Zero-energy scattering off a soft barrier

(a) In three dimensions H = −∇² + V (ħ²/2m = 1), with V = 40r for r < 1 and V = 0 beyond. The regular zero-energy solution with ℓ = 2 has the radial part r²(1 − a/r⁵) outside. Enclose a.
(b) As in (a), with V = 40r³ in place of 40r.
(c) As in (a), with V = 40r⁴ in place of 40r.

Bounds are rounded outwards (lower ones down, upper ones up). Gaps and percentages come from the rounded numbers as printed.

(a) Write that part as r²f. Then f + Kf = 1, where K takes each rⁿ in Vf to ((n + 7)/5 − rⁿ⁺²)/((n + 2)(n + 7)). K is positive for the product (f, g) = (1/5)∫Vfg r⁶dr, and a = (1, (1 + K)⁻¹1). The Born terms are mₖ = (1, Kᵏ1).

m₀ = (1, 1) = 1. As K ≥ 0, a ≤ 1.

K1 = 8/3 − 5r³/3, so m₁ = (1, K1) = 8/3 − 40/33 = 16/11. Schwinger's a ≥ 2(1, g) − (g, (1 + K)g) with constant g gives a ≥ m₀²/(m₀ + m₁) = 1²/(27/11) = 11/27 > 0.407407.

m₂ = (K1, K1) = 64/9 − 640/99 + 100/63 = 172/77. The same step on m₀ − a = (1, K(1 + K)⁻¹1) gives a ≤ m₀ − m₁²/(m₁ + m₂) = 1 − (16/11)²/(284/77) = 333/781 < 0.426377.

K²1 = 44/9 − 40r³/9 + 100r⁶/99, so m₃ = (K1, K²1) = 352/27 − 160/11 + 4000/693 − 4000/5049 = 4544/1309. With g spanned by 1 and K1, the matrix of 1 + K is M = [[27/11, 284/77], [284/77, 7468/1309]], and b = (m₀, m₁) gives a ≥ b·M⁻¹b = 11/27 + (−100/2079)²/(40300/247401) = 1869/4433 > 0.421610.

m₄ = (K²1, K²1) = 1936/81 − 2560/81 + 3200/189 − 64000/15147 + 4000/9801 = 77904/14399. Now the matrix of K + K² is M = [[284/77, 7468/1309], [7468/1309, 127888/14399]], and b = (m₁, m₂) gives a ≤ m₀ − b·M⁻¹b = 1 − [448/781 + (−1500/92939)²/(141500/2482799)] < 0.421806.

So 0.421610 ≤ a ≤ 0.421806, a gap of 0.046% of a itself. Numerically (uncertified) a ≈ 0.4217824. On the same scale the lower bounds 0.407407 and 0.421610 miss it by 3.4% and 0.041%, and the upper bounds 1.000000, 0.426377 and 0.421806 by 137%, 1.1% and 0.0056%. The partial sums of the Born series Σ(−1)ᵏmₖ are 1.00, −0.455, 1.78, −1.69 and 3.72, and it diverges, since its terms have begun to grow.

(b) m₀ = (1, 1) = 4/5. As K ≥ 0, a ≤ 4/5 = 0.8.

K1 = 8/5 − 4r⁵/5, so m₁ = (1, K1) = 32/25 − 32/75 = 64/75. Schwinger's a ≥ 2(1, g) − (g, (1 + K)g) with constant g gives a ≥ m₀²/(m₀ + m₁) = (4/5)²/(124/75) = 12/31 > 0.3870967.

m₂ = (K1, K1) = 256/125 − 512/375 + 32/125 = 352/375. The same step on m₀ − a = (1, K(1 + K)⁻¹1) gives a ≤ m₀ − m₁²/(m₁ + m₂) = 4/5 − (64/75)²/(224/125) = 124/315 < 0.3936508.

K²1 = 48/25 − 32r⁵/25 + 16r¹⁰/75, so m₃ = (K1, K²1) = 1536/625 − 3584/1875 + 1024/1875 − 512/9375 = 9728/9375. With g spanned by 1 and K1, the matrix of 1 + K is M = [[124/75, 224/125], [224/125, 6176/3125]], and b = (m₀, m₁) gives a ≥ b·M⁻¹b = 12/31 + (−32/2325)²/(3296/96875) = 364/927 > 0.3926645.

m₄ = (K²1, K²1) = 9216/3125 − 8192/3125 + 3072/3125 − 8192/46875 + 1024/84375 = 484352/421875. Now the matrix of K + K² is M = [[224/125, 6176/3125], [6176/3125, 922112/421875]], and b = (m₁, m₂) gives a ≤ m₀ − b·M⁻¹b = 4/5 − [128/315 + (−32/13125)²/(90784/14765625)] < 0.3926840.

So 0.3926645 ≤ a ≤ 0.3926840, a gap of 0.0050% of a itself. Numerically (uncertified) a ≈ 0.39268278. On the same scale the lower bounds 0.3870967 and 0.3926645 miss it by 1.4% and 0.0047%, and the upper bounds 0.8000000, 0.3936508 and 0.3926840 by 104%, 0.25% and 0.00031%. The partial sums of the Born series Σ(−1)ᵏmₖ are 0.800, −0.0533, 0.885, −0.152 and 0.996, and it diverges, since its terms have begun to grow.

(c) m₀ = (1, 1) = 8/11. As K ≥ 0, a ≤ 8/11 < 0.72728.

K1 = 4/3 − 20r⁶/33, so m₁ = (1, K1) = 32/33 − 160/561 = 128/187. Schwinger's a ≥ 2(1, g) − (g, (1 + K)g) with constant g gives a ≥ m₀²/(m₀ + m₁) = (8/11)²/(24/17) = 136/363 > 0.37465.

m₂ = (K1, K1) = 128/99 − 1280/1683 + 3200/25047 = 31232/47311. The same step on m₀ − a = (1, K(1 + K)⁻¹1) gives a ≤ m₀ − m₁²/(m₁ + m₂) = 8/11 − (128/187)²/(63616/47311) = 35208/92939 < 0.37883.

So 0.37465 ≤ a ≤ 0.37883, a gap of 1.1% of a itself. Numerically (uncertified) a ≈ 0.378332. On the same scale the lower bound misses it by 0.97%, and the upper bounds 0.72728 and 0.37883 by 92% and 0.13%. The partial sums of the Born series Σ(−1)ᵏmₖ are 0.727, 0.0428 and 0.703.